Temple and Schur bounds for Fe₅ as a ring of 5 with second-neighbour bonds

Sites 1, 3, 4 are Fe³⁺ (s = 5/2); sites 2, 5 are Fe²⁺ (s = 2). H = Σ J Sᵢ·Sⱼ over 10 bonds (model values, cm⁻¹):
J = 60 on 1–3, 1–4
J = 20 on 1–2, 1–5, 2–3, 2–4, 3–4, 3–5
J = 16 on 4–5
J = 6 on 2–5
Bound E(S), the lowest energy of total spin S, and find the ground state's spin.

Bounds are rounded outwards (lower ones down, upper ones up), and the squared elements w and the terms of Schur's sum are rounded up. Errors and differences come from the printed numbers.

With S(…) summing spins, H is H₀ = 20 S₃·S₄ + 60 S₁·S(3,4) + 6 S₂·S₅ + 20 S(1,3,4)·S(2,5) plus V = −4 S₄·S₅. If S(3,4), S(1,3,4) and S(2,5) have spins a, b and c, H₀ has Kambe's levels ε = −20 a(a+1) + 20 b(b+1) − 7 c(c+1) + 10 S(S+1) − 473.5. Also −4 S₄·S₅ ≥ −4×(5/2)×2 = −20.

By Weyl, a sector's nth level is at least its nth ε − 20; ρ is this bound for n = 2. Its first Kambe state has ⟨H⟩ = η ≥ E, where each bond of V adds J × projection factors × the dot product of the groups it joins. V's squared elements w to other states follow from 6j symbols, and only nonzero ones are listed. Temple gives E ≥ η − Σw/(ρ − η) if η < ρ. The Schur complement gives E ≥ L if L < ρ and Σ w/(ε − 20 − L) ≤ η − L.

S = 3/2, 70 multiplets: (a, b, c) = (5, 5/2, 4) at ε = −1001, (5, 5/2, 3) at −945, (5, 5/2, 2) at −903, (5, 5/2, 1) at −875, …
  η = −1001 − 4×(6/7)×(1/2)×(−25/2) = −6857/7, between −979.57143 and −979.57142, and ρ = −965.
  To (5, 5/2, 3) at −945: w = 4²×1215/1372 < 14.17
  To (5, 7/2, 4) at −861: w = 4²×675/1568 < 6.8878
  To (4, 3/2, 3) at −845: w = 4²×55/42 < 20.953
  To (5, 7/2, 3) at −805: w = 4²×45/10976 < 0.065598
  To (4, 5/2, 4) at −801: w = 4²×6875/7056 < 15.59
  To (4, 5/2, 3) at −745: w = 4²×165/5488 < 0.48105
  To (4, 7/2, 4) at −661: w = 4²×25/4704 < 0.085035
  To (4, 7/2, 3) at −605: w = 4²×5/98784 < 0.00080985
  Temple: E ≥ −979.57143 − 58.23329285/14.57142 ≥ −983.568.
  Schur: L = −980.818 works, as 14.17/15.818 + 6.8878/99.818 + 20.953/115.818 + 0.065598/155.818 + 15.59/159.818 + 0.48105/215.818 + 0.085035/299.818 + 0.00080985/355.818 ≤ 0.89582 + 0.06901 + 0.18092 + 0.00043 + 0.09755 + 0.00223 + 0.00029 + 0.00001 = 1.24626 ≤ 1.24657.

S = 1/2, 38 multiplets: (a, b, c) = (5, 5/2, 3) at ε = −975, (5, 5/2, 2) at −933, (5, 7/2, 4) at −891, (5, 7/2, 3) at −835, …
  η = −975 − 4×(6/7)×(1/2)×(−10) = −6705/7, between −957.85715 and −957.85714, and ρ = −953.
  To (5, 5/2, 2) at −933: w = 4²×36/49 < 11.756
  To (5, 7/2, 4) at −891: w = 4²×405/392 < 16.531
  To (5, 7/2, 3) at −835: w = 4²×45/392 < 1.8368
  To (4, 3/2, 2) at −833: w = 4²×22/9 < 39.112
  To (4, 5/2, 3) at −775: w = 4²×275/441 < 9.9774
  To (4, 5/2, 2) at −733: w = 4²×11/441 < 0.3991
  To (4, 7/2, 4) at −691: w = 4²×5/392 < 0.20409
  To (4, 7/2, 3) at −635: w = 4²×5/3528 < 0.022676
  Temple: E ≥ −957.85715 − 79.839066/4.85714 ≥ −974.295.
  Schur: L = −960.258 works, as 11.756/7.258 + 16.531/49.258 + 1.8368/105.258 + 39.112/107.258 + 9.9774/165.258 + 0.3991/207.258 + 0.20409/249.258 + 0.022676/305.258 ≤ 1.61973 + 0.33561 + 0.01746 + 0.36466 + 0.06038 + 0.00193 + 0.00082 + 0.00008 = 2.40067 ≤ 2.40085.

S = 5/2, 90 multiplets: (a, b, c) = (5, 5/2, 4) at ε = −951, (5, 5/2, 3) at −895, (5, 5/2, 2) at −853, (4, 3/2, 4) at −851, …
  η = −951 − 4×(6/7)×(1/2)×(−10) = −6537/7, between −933.857143 and −933.857142, and ρ = −915.
  To (5, 5/2, 3) at −895: w = 4²×720/343 < 33.5861
  To (4, 3/2, 4) at −851: w = 4²×275/216 < 20.3704
  To (5, 7/2, 4) at −811: w = 4²×825/784 < 16.8368
  To (4, 3/2, 3) at −795: w = 4²×55/56 < 15.7143
  To (5, 7/2, 3) at −755: w = 4²×135/5488 < 0.393587
  To (4, 5/2, 4) at −751: w = 4²×275/441 < 9.97733
  To (4, 5/2, 3) at −695: w = 4²×220/3087 < 1.14027
  To (4, 7/2, 4) at −611: w = 4²×275/21168 < 0.207861
  To (4, 7/2, 3) at −555: w = 4²×5/16464 < 0.00485909
  Temple: E ≥ −933.857143 − 98.23150709/18.857142 ≥ −939.067.
  Schur: L = −936.119 works, as 33.5861/21.119 + 20.3704/65.119 + 16.8368/105.119 + 15.7143/121.119 + 0.393587/161.119 + 9.97733/165.119 + 1.14027/221.119 + 0.207861/305.119 + 0.00485909/361.119 ≤ 1.590327 + 0.312819 + 0.160169 + 0.129743 + 0.002443 + 0.060426 + 0.005157 + 0.000682 + 0.000014 = 2.26178 ≤ 2.261857.

Diagonalization certifies −980.16874 ≤ E(3/2) ≤ −980.16873. Errors from that upper end, relative to η − E ≈ −979.57142 + 980.16873 = 0.59731, with Schur and Ritz keeping the lowest Kambe states exactly:
  Weyl: ≥ −1021 (6836%)
  Temple: ≥ −983.568 (569%)
  1 state: ≥ −980.818 (109%), ≤ −979.57142 (100%)
  2 states: ≥ −980.247 (13%), ≤ −979.858 (52%)
  3 states: ≥ −980.245 (13%), ≤ −979.860 (52%)
  5 states: ≥ −980.224 (9.3%), ≤ −979.922 (41%)
  9 states: ≥ −980.16882 (0.015%), ≤ −980.16777 (0.16%)
Second-order perturbation theory, −979.57142 − 14.17/56 − 6.8878/140 − 20.953/156 − 0.065598/196 − 15.59/200 − 0.48105/256 − 0.085035/340 − 0.00080985/396 ≈ −980.088, is too high by 14% of η − E.

For other spins Weyl gives E(7/2) ≥ −901 from (5, 5/2, 4), E(9/2) ≥ −811 from (5, 5/2, 4), E(11/2) ≥ −701 from (5, 5/2, 4), and no less for the rest. So S = 3/2 is lowest, by between −960.258 + 980.16873 = 19.91073 and −957.85714 + 980.16874 = 22.3116 cm⁻¹.